From D towards DQG, one inequality at a time: phosphine oxide (H₃PO), (8e, 8o)

The model geometry is C3v, with these bond lengths in Å: P–O 1.49; each P–H 1.42. Angle: H1–P–H2 100°. H is the Coulomb Hamiltonian of 8 electrons in the 8 natural orbitals of a ¹A′ CASSCF/def2-SVP solution, with 9 inner orbitals (7 a′, 2 a″) kept full. This finite model is defined by its integrals in double precision, and its lower bounds say nothing about the continuum.

Orbitals (Cs labels; main atomic weights; outer means beyond the valence shells):
1 (a′): σ(P–O, P–H); P 3s 45%, H2/H3 1s 21%, O 2p 13%
2 (a′): σ(P–O, P–H1); O 2p 41%, P 3p 37%
3 (a″): σ(P–H2, P–H3); H2/H3 1s 59%, P 3p 35%
4 (a′): σ(P–H); H1 1s 26%, H2/H3 1s 25%, P 3p 24%
5 (a′): σ*(P–O, P–H); H2/H3 1s 40%, P 3s 36%
6 (a′): σ*(P–H1); P 3p 45%, H1 1s 38%
7 (a″): σ*(P–H2, P–H3); P 3p 43%, H2/H3 1s 39%, non-valence 13%
8 (a′): partly outer

The determinant Φ with occupations |22220000⟩ lies at −417.1543 hartree. E is H's lowest singlet eigenvalue, in millihartree (mEh) from there, and −E will be called the correlation energy. Starting from the D lower bound, how much does each short violated inequality of type Q or G buy?

Energy bounds are rounded outwards (lower ones down, upper ones up). The gaps and percentages that follow come from the printed numbers.

⟨H⟩ is linear in the one- and two-electron density matrices (the moments), so its minimum under conditions that every state obeys is a lower bound, here certified in interval arithmetic. The minimizing moments are called the optimum. With annihilators a, occupations n = a†a and their total N, ⟨B†B⟩ ≥ 0 for any linear combination B of monomials aa (D), a†a† (Q) or a†a (G). The moments are spin-invariant, and obey the sum rules ⟨X(N − 8)⟩ = ⟨XS_z⟩ = 0 for X = 1 or a†a.

Full CI (924 ¹A′ functions) gives a state Ψ with the leading weights |22220000⟩ 0.961, |22111010⟩ 0.0038, |12121010⟩ 0.0032, |22020020⟩ 0.0029, |22022000⟩ 0.0026, |21211100⟩ 0.0022 and occupations 1.986, 1.981, 1.978, 1.977, 0.029, 0.021, 0.017, 0.012. Ψ proves E ≤ −63.71 and is numerically exact, so a lower bound's gap to that is its own slack. D gives E ≥ −2963.4, a gap of 4551% of the correlation energy, and DQG gives E ≥ −70.63 (11%, in 0.5 s). Each step below finds a few monomials that expose a violation in the last optimum, imposes the condition on all their combinations (a small block of its matrix), and minimizes again. Progress is given as a share of the way from D to DQG. Moments are uncertified, and those of the D optimum include the occupations 3.852, 3.139, 0.004, 0.793, 0.077, 0.061, 0.002, 0.073.

Step 1. The optimum violates G on orbitals 1 [σ(P–O, P–H)] and 2 [σ(P–O, P–H1)]. For B = a†₁↑a₂↑, B†B = (1−n₁↑)n₂↑ = n₂↑ − n₁↑n₂↑ has the mean 0.007 in Ψ, but −3.029 in that optimum. Then E ≥ −2381.0, up by 582.4, and 20% of the way.

Step 2. The optimum violates G on orbitals 1 [σ(P–O, P–H)] and 4 [σ(P–H)]. Take B₁ = a†₁↑a₄↓ and B₂ = a†₄↑a₁↓.
rounded mean of | Ψ | after step 1
B₁†B₁ = (1−n₁↑)n₄↓ = n₄↓ − n₁↑n₄↓ | 0.005 | −0.415
B₂†B₂ = n₁↓(1−n₄↑) = n₁↓ − n₁↓n₄↑ | 0.010 | −0.526
B₁†B₂ = a†₄↓a₁↑a†₄↑a₁↓ = −a†₄↑a†₄↓a₁↓a₁↑ | −0.003 | 2.809
The last column's −0.526 for B₂ is already impossible, and the cross term makes it worse. For B = B₁ − B₂, ⟨B†B⟩ = −0.415 − 0.526 − 2×2.809 = −6.559, against 0.021 in Ψ. Then E ≥ −2268.2, up by 112.8, and 24% of the way.

Step 3. The optimum violates G on orbitals 1 [σ(P–O, P–H)] and 2 [σ(P–O, P–H1)]. Take B₁ = a†₂↑a₁↓ and B₂ = a†₁↑a₂↓.
rounded mean of | Ψ | after step 2
B₁†B₁ = n₁↓(1−n₂↑) = n₁↓ − n₁↓n₂↑ | 0.008 | −0.142
B₂†B₂ = (1−n₁↑)n₂↓ = n₂↓ − n₁↑n₂↓ | 0.005 | −0.160
B₁†B₂ = a†₁↓a₂↑a†₁↑a₂↓ = −a†₁↑a†₁↓a₂↓a₂↑ | −0.002 | 1.149
The last column's −0.160 for B₂ is already impossible, and the cross term makes it worse. For B = B₁ − B₂, ⟨B†B⟩ = −0.142 − 0.160 − 2×1.149 = −2.600, against 0.017 in Ψ. Then E ≥ −2148.9, up by 119.3, and 28% of the way.

Step 4. The optimum violates G on orbitals 1 [σ(P–O, P–H)], 2 [σ(P–O, P–H1)] and 4 [σ(P–H)]. Take B₁ = a†₁↑a₄↑ and B₂ = a†₂↑a₄↑.
rounded mean of | Ψ | after step 3
B₁†B₁ = (1−n₁↑)n₄↑ = n₄↑ − n₁↑n₄↑ | 0.007 | −0.491
B₂†B₂ = (1−n₂↑)n₄↑ = n₄↑ − n₂↑n₄↑ | 0.010 | −0.624
B₁†B₂ = −n₄↑a†₂↑a₁↑ | 0.000 | −1.660
The last column's −0.624 for B₂ is already impossible, and the cross term makes it worse. For B = B₁ + B₂, ⟨B†B⟩ = −0.491 − 0.624 − 2×1.660 = −4.435, against 0.017 in Ψ. Then E ≥ −1984.5, up by 164.4, and 34% of the way.

Step 5. The optimum violates G on orbitals 1 [σ(P–O, P–H)], 2 [σ(P–O, P–H1)] and 3 [σ(P–H2, P–H3)]. Take B₁ = a†₁↑a₃↓ and B₂ = a†₂↑a₃↓.
rounded mean of | Ψ | after step 4
B₁†B₁ = (1−n₁↑)n₃↓ = n₃↓ − n₁↑n₃↓ | 0.005 | −0.429
B₂†B₂ = (1−n₂↑)n₃↓ = n₃↓ − n₂↑n₃↓ | 0.009 | −0.475
B₁†B₂ = −n₃↓a†₂↑a₁↑ | 0.000 | −1.514
The last column's −0.475 for B₂ is already impossible, and the cross term makes it worse. For B = B₁ + B₂, ⟨B†B⟩ = −0.429 − 0.475 − 2×1.514 = −3.932, against 0.014 in Ψ. Then E ≥ −1946.5, up by 38.0, and 35% of the way.

Step 6. The optimum violates G on orbitals 1 [σ(P–O, P–H)] and 3 [σ(P–H2, P–H3)]. Take B₁ = a†₁↑a₃↑ and B₂ = a†₃↓a₁↓.
rounded mean of | Ψ | after step 5
B₁†B₁ = (1−n₁↑)n₃↑ = n₃↑ − n₁↑n₃↑ | 0.007 | −0.594
B₂†B₂ = n₁↓(1−n₃↓) = n₁↓ − n₁↓n₃↓ | 0.011 | −0.601
B₁†B₂ = a†₃↑a₁↑a†₃↓a₁↓ = a†₃↑a†₃↓a₁↓a₁↑ | 0.003 | −1.469
The last column's −0.601 for B₂ is already impossible, and the cross term makes it worse. For B = B₁ + B₂, ⟨B†B⟩ = −0.594 − 0.601 − 2×1.469 = −4.133, against 0.024 in Ψ. Then E ≥ −1887.2, up by 59.3, and 37% of the way.

Step 7. The optimum violates G on orbitals 2 [σ(P–O, P–H1)], 3 [σ(P–H2, P–H3)] and 4 [σ(P–H)]. Take B₁ = a†₄↑a₃↑ and B₂ = a†₂↑a₃↑.
rounded mean of | Ψ | after step 6
B₁†B₁ = n₃↑(1−n₄↑) = n₃↑ − n₃↑n₄↑ | 0.012 | −0.010
B₂†B₂ = (1−n₂↑)n₃↑ = n₃↑ − n₂↑n₃↑ | 0.010 | −0.079
B₁†B₂ = −n₃↑a†₂↑a₄↑ | 0.000 | 0.919
The last column's −0.079 for B₂ is already impossible, and the cross term makes it worse. For B = B₁ − B₂, ⟨B†B⟩ = −0.010 − 0.079 − 2×0.919 = −1.927, against 0.022 in Ψ. Then E ≥ −1799.9, up by 87.3, and 40% of the way.

Step 8. The optimum violates G on orbitals 1 [σ(P–O, P–H)], 2 [σ(P–O, P–H1)] and 4 [σ(P–H)]. Take B₁ = a†₂↑a₁↑ and B₂ = a†₄↑a₁↑.
rounded mean of | Ψ | after step 7
B₁†B₁ = n₁↑(1−n₂↑) = n₁↑ − n₁↑n₂↑ | 0.010 | −0.017
B₂†B₂ = n₁↑(1−n₄↑) = n₁↑ − n₁↑n₄↑ | 0.012 | −0.017
B₁†B₂ = −n₁↑a†₄↑a₂↑ | 0.000 | 0.935
The last column's −0.017 for B₁ is already impossible, and the cross term makes it worse. For B = B₁ − B₂, ⟨B†B⟩ = −0.017 − 0.017 − 2×0.935 = −1.904, against 0.022 in Ψ. Then E ≥ −1717.4, up by 82.5, and 43% of the way.

Step 9. The optimum violates G on orbitals 1 [σ(P–O, P–H)], 2 [σ(P–O, P–H1)] and 4 [σ(P–H)]. Take B₁ = a†₄↑a₂↑ and B₂ = a†₁↑a₂↑.
rounded mean of | Ψ | after step 8
B₁†B₁ = n₂↑(1−n₄↑) = n₂↑ − n₂↑n₄↑ | 0.012 | 0.021
B₂†B₂ = (1−n₁↑)n₂↑ = n₂↑ − n₁↑n₂↑ | 0.007 | 0.000
B₁†B₂ = −n₂↑a†₁↑a₄↑ | 0.000 | 0.972
In the last column B₂ has a mean square of about zero, which by Cauchy–Schwarz leaves no room for such a cross term. For B = B₁ − B₂, ⟨B†B⟩ = 0.021 + 0.000 − 2×0.972 = −1.923, against 0.019 in Ψ. Then E ≥ −1702.0, up by 15.4, and 44% of the way.

Step 10. The optimum violates G on orbitals 2 [σ(P–O, P–H1)] and 4 [σ(P–H)]. Take B₁ = a†₄↑a₂↓ and B₂ = a†₂↑a₄↓.
rounded mean of | Ψ | after step 9
B₁†B₁ = n₂↓(1−n₄↑) = n₂↓ − n₂↓n₄↑ | 0.009 | −0.192
B₂†B₂ = (1−n₂↑)n₄↓ = n₄↓ − n₂↑n₄↓ | 0.007 | −0.192
B₁†B₂ = a†₂↓a₄↑a†₂↑a₄↓ = −a†₂↑a†₂↓a₄↓a₄↑ | −0.004 | 0.524
The last column's −0.192 for B₁ is already impossible, and the cross term makes it worse. For B = B₁ − B₂, ⟨B†B⟩ = −0.192 − 0.192 − 2×0.524 = −1.432, against 0.024 in Ψ. Then E ≥ −1666.9, up by 35.1, and 45% of the way.

Some later steps, taken in the same way:
step | type | the block's lowest eigenvalue | E ≥ | of the way | gap over −E
15 | G | −0.43 | −1407.2 | 54% | 2109%
20 | G | −0.43 | −1324.2 | 57% | 1978%
30 | Q | −0.36 | −1025.6 | 67% | 1510%
40 | Q | −0.34 | −892.4 | 72% | 1301%

At step 10, withdrawing the block of step 1, 2, 3, 4, 5, 6, 7, 8, 9 or 10 would cost under 0.1, 123.0, 105.2, 58.9, 18.1, 266.2, 103.7, 98.1, 16.2 or 35.1 mEh. After step 40, the whole matrices still have an eigenvalue of −0.94 in Q and −2.2 in G.